Forces and potentials from energy bounds for ¹Σ⁺, ³Σ⁺ and ³Π in NeHe¹⁰⁺ at R = 0.3 bohr

Two electrons move in the continuum around fixed nuclei: Ne and He are a distance R apart, where R = 0.3. In atomic units Ĥ = h₁ + h₂ + 1/r₁₂, with h = −∇²/2 − 10/r_Ne − 2/r_He. Energies omit the nuclear repulsion, 20/0.3 ≈ 66.667. The point group is C∞v, of whose rotations about the z axis only multiples of 45° are used to sort the states. In each of the sectors ¹Σ⁺ (totally symmetric), ³Σ⁺ and ³Π (transforming like x), the levels are E₀ ≤ E₁ ≤ …, with each multiplet counted once. What does an enclosure of E₀ prove about the exact state?

Bounds are rounded outwards (lower ones and ρ down, upper ones up), and the factor 2λ + 2c − s is rounded up. Relative widths come from the printed numbers.

Certified lower bounds on the levels of h include −56.720 (1σ), −19.599 (2σ), −16.755 (1π), −15.679 (3σ), −8.374 (4σ), −8.063 (2π) and −7.633 (3π). Their sums bound the levels of Ĥ, as the repulsion is positive. Bazley's projection, 1/r₁₂ ≥ (Q r₁₂ Q)⁻¹ with Q spanned by the pairs of 43 orbitals, restores part of it:

sector | some low configurations without repulsion | Bazley's E₀ ≥ | Bazley's E₁ ≥
¹Σ⁺ | (1σ)² −113.440, 1σ 2σ −76.319, 1σ 3σ −72.399 | −107.754 | −73.438
³Σ⁺ | 1σ 2σ −76.319, 1σ 3σ −72.399, 1σ 4σ −65.094 | −73.878 | −70.387
³Π | 1σ 1π −73.475, 1σ 2π −64.783, 1σ 3π −64.353 | −71.123 | −63.533

A normalized ψ of K correlated Gaussians has λ = ⟨Ĥ⟩ and r = (Ĥ − λ)ψ. Even with half its kinetic energy, h is certified to stay above −108. So with T the electrons' kinetic energy and any s > 0, Ĥ + c ≥ (T + s)/2 for c = 216 + s/2. Given ρ ≤ E₁ and μ ≥ ⟨r|(Ĥ + c)⁻¹|r⟩, the weighted Temple inequality bounds λ − E₀ by ε = μ(ρ + c)/(ρ − λ). Where Bazley's bound on E₀ is closer, ε is the distance to that. The part χ of ψ orthogonal to the exact state lies above ρ and has ⟨χ|Ĥ − E₀|χ⟩ ≤ ε, so ‖χ‖² ≤ b = ε/(ρ − λ) and ⟨χ|T|χ⟩ ≤ τ = 2ε + (2λ + 2c − s)b. By hydrogen's inequality ⟨χ|1/r|χ⟩ ≤ ‖χ‖‖∇χ‖, its 1/r₁₂ is at most √(bτ), and its Σ1/r over both electrons twice that. For an operator A ≥ 0, √⟨A⟩ obeys the triangle inequality, so the exact mean lies between the two values (√⟨ψ|A|ψ⟩ ± √⟨χ|A|χ⟩)², once the larger is divided by 1 − b. Each step is rounded outwards, with μ covering the rounding of λ, and each ± has one more unit in its last digit for the rounding of the root before it.

¹Σ⁺ has ρ = −73.44, s = 50 and c = 241. Some smaller bases give:

K | λ | μ | ε | b | τ | √(T in ψ) ± √τ | exact T
16 | −107.314 | 0.0246 | 0.122 | 0.00361 | 1.03 | 9.71 ± 1.03 | [75, 116]
32 | −107.3230 | 0.00212 | 0.0105 | 0.000310 | 0.0884 | 9.709 ± 0.299 | [88, 101]
64 | −107.323755 | 0.000143 | 0.000708 | 2.09×10⁻⁵ | 0.00596 | 9.7094 ± 0.0774 | [92.7, 95.8]

At K = 128 (8.8 s), λ = −107.3237992 and μ = 1.03×10⁻⁵. Rounding up, ε = 0.0000510, b = 0.0000510/33.8837992 = 1.51×10⁻⁶, τ = 2·0.0000510 + 217.36·1.51×10⁻⁶ = 0.000431 and √(bτ) = 2.56×10⁻⁵.

A | mean in ψ | its root ± √(bound in χ) | exact mean | relative width
T | 94.27324 | 9.7094 ± 0.0209 | [93.86, 94.68] | 0.87%
1/r₁₂ | 5.951228 | 2.43951 ± 0.00507 | [5.926, 5.976] | 0.84%
Σ1/r_Ne | 19.385135 | 4.40286 ± 0.00717 | [19.32, 19.45] | 0.67%
Σ1/r_He | 6.848459 | 2.61696 ± 0.00717 | [6.811, 6.887] | 1.1%

³Σ⁺ has ρ = −70.39, s = 50 and c = 241. Some smaller bases give:

K | λ | μ | ε | b | τ | √(T in ψ) ± √τ | exact T
32 | −73.835 | 0.0203 | 0.043 | 0.0125 | 3.65 | 8.22 ± 1.93 | [39, 105]
64 | −73.8437 | 0.00166 | 0.0343 | 0.00994 | 2.90 | 8.22 ± 1.72 | [42, 100]
128 | −73.84430 | 0.000142 | 0.00702 | 0.00204 | 0.595 | 8.217 ± 0.773 | [55, 81]

At K = 256 (31 s), λ = −73.84434 and μ = 3.26×10⁻⁵. Rounding up, ε = 0.00162, b = 0.00162/3.45434 = 0.000469, τ = 2·0.00162 + 284.32·0.000469 = 0.137 and √(bτ) = 0.00802.

A | mean in ψ | its root ± √(bound in χ) | exact mean | relative width
T | 67.5207 | 8.217 ± 0.372 | [61, 74] | 19%
1/r₁₂ | 2.40985 | 1.5524 ± 0.0897 | [2.13, 2.70] | 24%
Σ1/r_Ne | 12.9038 | 3.592 ± 0.128 | [11.9, 13.9] | 15%
Σ1/r_He | 7.3682 | 2.714 ± 0.128 | [6.6, 8.1] | 20%

³Π has ρ = −63.54, s = 50 and c = 241 (its Gaussians also reach ³Φ, which Bazley's bound puts above −60.532). Some smaller bases give:

K | λ | μ | ε | b | τ | √(T in ψ) ± √τ | exact T
16 | −71.079 | 0.0256 | 0.044 | 0.00584 | 1.79 | 7.94 ± 1.35 | [43, 87]
32 | −71.0904 | 0.00353 | 0.0326 | 0.00432 | 1.32 | 7.94 ± 1.16 | [45, 84]
64 | −71.0917 | 0.000553 | 0.0130 | 0.00173 | 0.528 | 7.942 ± 0.728 | [52, 76]

At K = 128 (13 s), λ = −71.09185 and μ = 0.000134. Rounding up, ε = 0.00315, b = 0.00315/7.55185 = 0.000418, τ = 2·0.00315 + 289.82·0.000418 = 0.128 and √(bτ) = 0.00732.

A | mean in ψ | its root ± √(bound in χ) | exact mean | relative width
T | 63.0803 | 7.942 ± 0.359 | [57, 69] | 19%
1/r₁₂ | 2.31217 | 1.5206 ± 0.0857 | [2.05, 2.59] | 23%
Σ1/r_Ne | 12.5331 | 3.540 ± 0.122 | [11.6, 13.5] | 15%
Σ1/r_He | 5.5768 | 2.362 ± 0.122 | [5.0, 6.2] | 22%

The total energy E is E₀ ∈ [λ − ε, λ] plus the centres' own [66.6666, 66.6667]. The virial theorem gives the force on a uniform stretch, −R dE/dR = E + ⟨T⟩:

state | E | E + ⟨T⟩ | dE/dR | the frame tends to
¹Σ⁺ | [−40.6573, −40.6570] | [53.2027, 54.0230] | [−180.1, −177.3] | expand
³Σ⁺ | [−7.1794, −7.1776] | [53.8206, 66.8224] | [−223, −179] | expand
³Π | [−4.4284, −4.4251] | [52.5716, 64.5749] | [−216, −175] | expand

The exact means are ordered (with overlapping ones in braces) as follows.
T: {³Π, ³Σ⁺} < ¹Σ⁺
1/r₁₂: {³Π, ³Σ⁺} < ¹Σ⁺
Σ1/r_Ne: {³Π, ³Σ⁺} < ¹Σ⁺
Σ1/r_He: ³Π < {³Σ⁺, ¹Σ⁺}